Particular solutions in a convex hexagon

The vertices are A(0, 0), B(1, 0), C(4, 1), D(3, 3), E(1, 3) and F(0, 2), anticlockwise. Enclose the lowest eigenvalues of the continuum −∇² with hard walls.

Bounds are rounded outwards (lower ones down, upper ones up), and the relative error ε is rounded up.

In polar coordinates about a corner, with θ = 0 on the next side and continuous across the polygon, write [ν] = J_ν(1.5r) sin νθ. If ν is a multiple of 180°/angle, this vanishes on both adjacent sides. The sum u of the terms below solves −∇²u = 1.5²u exactly, and is fitted to be small on the walls. Every fit starts from an accurate finite-element estimate of the level.

corner | angle | terms | r, θ at (1.6, 1.6) | value there
A | 90° | −2[2] + 0.18[4] | 2.263, 45.0° | −0.9406
B | 161.57° | 0.28[1.114] − 0.11[2.228] − 0.73[3.342] | 1.709, 51.0° | 0.0574
C | 81.87° | −0.71[2.199] | 2.474, 49.4° | −0.3028
D | 116.57° | 2.37[1.544] − 0.85[3.088] | 1.980, 45.0° | 0.9235
E | 135° | 0.73[4/3] + 0.36[8/3] + 1.75[4] | 1.523, 68.2° | 0.2974
F | 135° | 1.94[4/3] + 0.4[8/3] | 1.649, 76.0° | 0.9712

side | u at its midpoint, corner by corner | proved bound on its size along the side
AB | 0.002 − 0.804 + 0.464 + 0.359 = 0.021 | 0.024
BC | −0.2785 + 0.8494 − 0.5674 − 0.0060 = −0.0025 | 0.017
CD | 0.4891 − 0.3253 + 0.3982 − 0.5571 = 0.0049 | 0.017
DE | 0.114 − 0.095 − 0.164 + 0.150 = 0.005 | 0.023
EF | −0.344 + 0.290 + 0.073 − 0.009 = 0.010 | 0.022
FA | 0.1195 + 0.0839 − 0.7264 + 0.5270 = 0.0040 | 0.017

On the disc of radius 1.3 about (1.6, 1.6), the angular mean of u is 1.006 J₀(1.5r), whose square integrates to 1.006²π×1.3²(J₀² + J₁²), with J₀ = 0.253 and J₁ = 0.579 at the rim. So ‖u‖ ≥ 1.46. Then ε = (wall maximum)√area/‖u‖ ≤ 0.024√9/1.46 ≤ 0.050, and Moler–Payne puts a level between 1.5²/(1 ± ε), in [2.14, 2.37]. It is λ₁, since finite elements prove λ₂ ≥ 4.66. Longer sums, with the wavenumber refitted, give:

terms | relative error ε | lower | upper | time
16 | 0.021 | 2.203 | 2.299 | 0.1 s
24 | 0.0036 | 2.243 | 2.260 | 0.2 s
32 | 2.7×10⁻⁵ | 2.25125 | 2.25138 | 0.2 s
40 | 2.0×10⁻⁶ | 2.2513144 | 2.2513235 | 0.3 s
48 | 4.8×10⁻⁷ | 2.2513178 | 2.2513201 | 0.4 s

With one corner left out and all 32 terms placed at the others, ε is 0.023 without F (ν = 4/3), 0.019 without E (ν = 4/3), 0.015 without B (ν = 1.114), 0.011 without D (ν = 1.544), 0.00079 without C (ν = 2.199) and 0.00016 without A (ν = 2).

Higher levels are enclosed in the same way, and numbered by finite-element bounds on their neighbours.

level | the one before ≤ | the next ≥ | ε, 48 terms | enclosure
2 | 2.26 | 6.42 | 2.1×10⁻⁶ | 4.702143 to 4.702164
3 | 4.71 | 8.45 | 1.3×10⁻⁶ | 6.493670 to 6.493688
4 | 6.50 | 9.38 | 1.4×10⁻⁶ | 8.563759 to 8.563784